Two qubits with antisymmetric exchange, and one mode with rotating-wave coupling

With Pauli matrices X, Y, Z and an untruncated oscillator a, in units of a's quantum,
H = 0.5Z₁ + Z₂ − 0.5(X₁Z₂ − Z₁X₂) + a†a + [(0.4X₁ − 0.4iY₁)a† + h.c.].
Bound the ground energy E from below, by sums of squares and by constraints on the ground state's moments.

Bounds are rounded outwards (lower ones down, upper ones up). Gaps and percentages come from the printed numbers.

H is real. A Ritz state with up to 4 quanta gives E ≤ −1.92260035, which is S ≈ 0.0975 below the uncoupled level at −1.8251. Dropping the square A†A with A = 0.4X₁ − 0.4iY₁ + a leaves −0.32 + 0.18Z₁ + Z₂ − 0.5(X₁Z₂ − Z₁X₂), so E ≥ −1.9695, a gap of 0.48 S.

Any other squares A†A may be dropped too, if what remains acts on the qubits alone. Letting A combine a, a† and qubit operators of the same symmetry gives −1.9248, closing 95% of that gap. Further terms in A, the best pair first, with the runners-up in brackets:
Z₂a and Z₂a†: −1.922624, 99.9% closed (in their place, the pair with Z₁Z₂a would reach about −1.922725 and that with Z₁a −1.922738).

Allowing every A that is linear in the oscillator is the same as minimizing ⟨H⟩ over moments of degree 2 with all ⟨A†A⟩ ≥ 0, and gives −1.92260056. An eigenstate also has ⟨[H, O]⟩ = 0.
A ground state has ⟨O†[H, O]⟩ ≥ 0 as well, since O cannot lower its energy. One case limits the fourth moment:
O = a²: ⟨0.8X₁a†²a − 0.8iY₁a†²a + 2a†²a²⟩ ≤ 0.

In the table O runs over the products whose commutator fits the degree, and ⟨Oᵢ†[H, Oⱼ]⟩ is a positive matrix. A row keeps the bound from a subset of its constraints if that came out higher.
constraints | moments | lower bound | gap/S | time
degree 2: squares | 51 | −1.92260056 | 2.2e-6 | 20 ms
and [H, O] | 51 | −1.92260036* | 1.0e-7 | 20 ms
and O†[H, O] | 51 | −1.92260036* | 1.0e-7 | 70 ms
degree 4: squares alone | 125 | −1.92260056 | 2.2e-6 | 50 ms
and O†[H, O] for O = a² | 125 | −1.92260036* | 1.0e-7 | 60 ms
and [H, O] | 125 | −1.92260036* | 1.0e-7 | 70 ms
and O†[H, O] | 125 | −1.92260036* | 1.0e-7 | 0.2 s
*Proved, but the solver was too inaccurate to tell whether these constraints give more.
Squares of degree 4 alone gain nothing, as their quartic terms cannot cancel. The solver's residuals are bounded with the ground state's ‖aᵏψ‖ ≤ 0.8ᵏ, which follows from taking those powers for O. Maximizing ⟨H⟩ under the last row's constraints gives E ≤ −1.9226003 with no trial state.

With ⟨H⟩ held below the Ritz bound, the sixth row encloses these moments of the equal mixture of ground states:
moment | first row's optimum (uncertified) | proved
⟨Z₁⟩ | −0.501 | [−0.5007, −0.5006]
⟨Z₂⟩ | −0.916 | [−0.9163, −0.9162]
⟨X₁Z₂⟩ | 0.848 | [0.8482, 0.8483]
⟨Z₁X₂⟩ | −0.391 | [−0.3912, −0.3911]
⟨X₁a⟩ | −0.223 | [−0.2226, −0.2225]
⟨iY₁a⟩ | −0.084 | [−0.0842, −0.0841]
⟨a²⟩ | 0.055 | [0.0553, 0.0554]
⟨a†a⟩ | 0.109 | [0.1090, 0.1091]